Ground-state bootstrap of a circuit of six Josephson junctions on three islands

Superconducting islands 1, 2 and 3 and the ground, 0, are joined by the junctions 1–0, 1–2 (flux phase π), 1–3 (area 0.5, flux phase π), 2–0 (area 2), 2–3 and 3–0. A junction of the default area, 1, has capacitance C and Josephson energy 0.5, in units of e²/2C. A further capacitance C joins each of 1–2 and 2–3. H = 4nᵀc⁻¹n + V, where c is the capacitance matrix in units of C, nⱼ = −i ∂/∂φⱼ counts Cooper pairs, with no cut-off, and
  V = −0.5 cos φ₁ − cos φ₂ − 0.5 cos φ₃ + 0.25 cos(φ₁ − φ₃) + 0.5 cos(φ₁ − φ₂) − 0.5 cos(φ₂ − φ₃).
Bound the ground energy E₀ on both sides.

Bounds, including derived ones, are rounded outwards (lower ones down, upper ones up). Gaps and growth factors come from the printed numbers.

Here c = [3.5, −2, −0.5; −2, 6, −2; −0.5, −2, 3.5], so the charging energy is 1.7n₁² + 1.6n₁n₂ + 1.4n₁n₃ + 1.2n₂² + 1.6n₂n₃ + 1.7n₃². The ground state is invariant under (φ₁, φ₂, φ₃) → (−φ₁, −φ₂, −φ₃). For an angle θ, write i[H, θ] = 2κm with [θ, m] = i, and V′ = i[m, V]. The stationarity of m sin tθ is the recursion 2κt⟨m cos tθ m⟩ = ⟨V′ sin tθ⟩ − ½κt³⟨cos tθ⟩. For instance, at t = 1:
  θ = φ₁: κ = 1.7, m = (17n₁ + 8n₂ + 7n₃)/17, V′ = (17 sin φ₁ + 16 sin φ₂ + 7 sin φ₃ − 5 sin(φ₁ − φ₃) − 9 sin(φ₁ − φ₂) + sin(φ₂ − φ₃))/34
    ⟨m cos θ m⟩ = (85 − 289⟨cos φ₁⟩ − 45⟨cos φ₂⟩ − 25⟨cos φ₃⟩ − 85⟨cos 2φ₁⟩ − 80⟨cos(φ₁ + φ₂)⟩ − 35⟨cos(φ₁ + φ₃)⟩ + 35⟨cos(φ₁ − φ₃)⟩ + 80⟨cos(φ₁ − φ₂)⟩ + 25⟨cos(2φ₁ − φ₃)⟩ + 45⟨cos(2φ₁ − φ₂)⟩ − 5⟨cos(φ₁ + φ₂ − φ₃)⟩ + 5⟨cos(φ₁ − φ₂ + φ₃)⟩)/1156
  θ = φ₁ − φ₃: κ = 2, m = 0.5n₁ − 0.5n₃, V′ = 0.25 sin φ₁ − 0.25 sin φ₃ − 0.25 sin(φ₁ − φ₃) − 0.25 sin(φ₁ − φ₂) + 0.25 sin(φ₂ − φ₃)
    ⟨m cos θ m⟩ = (−1 + ⟨cos φ₁⟩ + ⟨cos φ₃⟩ − 8⟨cos(φ₁ − φ₃)⟩ + ⟨cos(φ₁ − φ₂)⟩ − ⟨cos(φ₂ − φ₃)⟩ − ⟨cos(2φ₁ − φ₃)⟩ − ⟨cos(φ₁ − 2φ₃)⟩ + ⟨cos(2φ₁ − 2φ₃)⟩ + ⟨cos(2φ₁ − φ₂ − φ₃)⟩ − ⟨cos(φ₁ + φ₂ − 2φ₃)⟩)/32

For a real periodic F, H is the local energy ε = (H exp F)/exp F plus a positive form in the operators ∂ⱼ − ∂ⱼF. Take
  F = 0.15 cos φ₁ + 0.48 cos φ₂ + 0.21 cos φ₃ − 0.09 cos(φ₁ − φ₃) − 0.23 cos(φ₁ − φ₂) + 0.31 cos(φ₂ − φ₃)
  ∂₁F = −0.15 sin φ₁ + 0.09 sin(φ₁ − φ₃) + 0.23 sin(φ₁ − φ₂)
  ∂₂F = −0.48 sin φ₂ − 0.23 sin(φ₁ − φ₂) − 0.31 sin(φ₂ − φ₃)
  ∂₃F = −0.21 sin φ₃ − 0.09 sin(φ₁ − φ₃) + 0.31 sin(φ₂ − φ₃)
  ε = −0.2998 − 0.18194 cos φ₁ − 0.45154 cos φ₂ − 0.18902 cos φ₃ + 0.019125 cos 2φ₁ + 0.0576 cos(φ₁ + φ₂) + 0.02205 cos(φ₁ + φ₃) + 0.06934 cos(φ₁ − φ₃) + 0.1713 cos(φ₁ − φ₂) + 0.13824 cos 2φ₂ + 0.08064 cos(φ₂ + φ₃) − 0.19834 cos(φ₂ − φ₃) + 0.037485 cos 2φ₃ − 0.0135 cos(2φ₁ − φ₃) − 0.03105 cos(2φ₁ − φ₂) + 0.00465 cos(φ₁ + φ₂ − φ₃) − 0.0189 cos(φ₁ − 2φ₃) + 0.00018 cos(φ₁ − φ₂ + φ₃) − 0.00483 cos(φ₁ − φ₂ − φ₃) − 0.04416 cos(φ₁ − 2φ₂) + 0.05952 cos(2φ₂ − φ₃) + 0.05859 cos(φ₂ − 2φ₃) + 0.0081 cos(2φ₁ − 2φ₃) + 0.0207 cos(2φ₁ − φ₂ − φ₃) + 0.034385 cos(2φ₁ − 2φ₂) − 0.0279 cos(φ₁ + φ₂ − 2φ₃) − 0.02139 cos(φ₁ − 2φ₂ + φ₃) + 0.062465 cos(2φ₂ − 2φ₃)
A sum of squares proves ε ≥ −0.9, so E₀ ≥ −0.9.

At level L, an operator O combines products of up to L of V's exponentials, and of up to L − 1 with one nⱼ. Every state has ⟨O†O⟩ ≥ 0, and the ground state is stationary and has ⟨O†[H, O]⟩ ≥ 0 too. The least and greatest ⟨H⟩ that they allow bound E₀, by exactly checked semidefinite duals. The gap is from the lower bound to the best trial energy, relative to the energy gained from V, −E₀ ≈ 0.671.

L | operators | lower, from ⟨O†O⟩ alone | lower | upper | gap | seconds
1 | 16 | −0.906 | −0.797 | none | 0.19 | 0.1
2 | 94 | −0.692 | −0.6720 | 0.112 | 0.0018 | 27

Trial states give E₀ ≤ −0.509 (a product state) and E₀ ≤ −0.6708 (all |nⱼ| ≤ 9). The bootstrap's upper bound can't pass about −0.40, the ground energy with n shifted by (0.5, 0.5, 0.5), whose commutators are the same. With constraints left out at level 2:

restriction | lower | distance from the best trial energy grows by
no exponential multiplies an nⱼ | −0.700 | ×24
⟨O†[H, O]⟩ ≥ 0 only at level 1, stationarity kept | −0.689 | ×15
no new operator uses φ₁ − φ₃ | −0.6738 | ×2.5

The constraints bound other means too. The last two columns are uncertified.

mean of | certified at level 2, with ⟨H⟩ ≤ the trial energy | an optimum of ⟨O†O⟩ ≥ 0 at level 1 | product state
cos φ₁ | [−0.050, −0.027] | −0.063 | 0.057
cos(φ₁ − φ₂) | [−0.233, −0.207] | −0.33 | 0.035
cos(φ₁ − φ₃) | [−0.175, −0.154] | −0.25 | 0.023
cos φ₂ | [0.566, 0.597] | 0.61 | 0.61

The mean of −0.5 cos φ₁ is provably positive, so that term is frustrated. O = −0.5 sin φ₁ + 0.6 sin φ₂ + 0.2 sin φ₃ − 0.2 sin(φ₁ − φ₃) − sin(φ₁ − φ₂) has zero mean, ⟨O[H, O]⟩ ≤ 1.681 and ⟨O²⟩ ≥ 1.466, so E₁ − E₀ ≤ 1.147 (diagonalization gives 1.054). With a flux phase of π on junction 2–3 instead, level 2 and a trial state put E₀ in [−0.44446, −0.44411], higher by at least 0.226. Second-order perturbation theory gives −0.772, which is provably too low.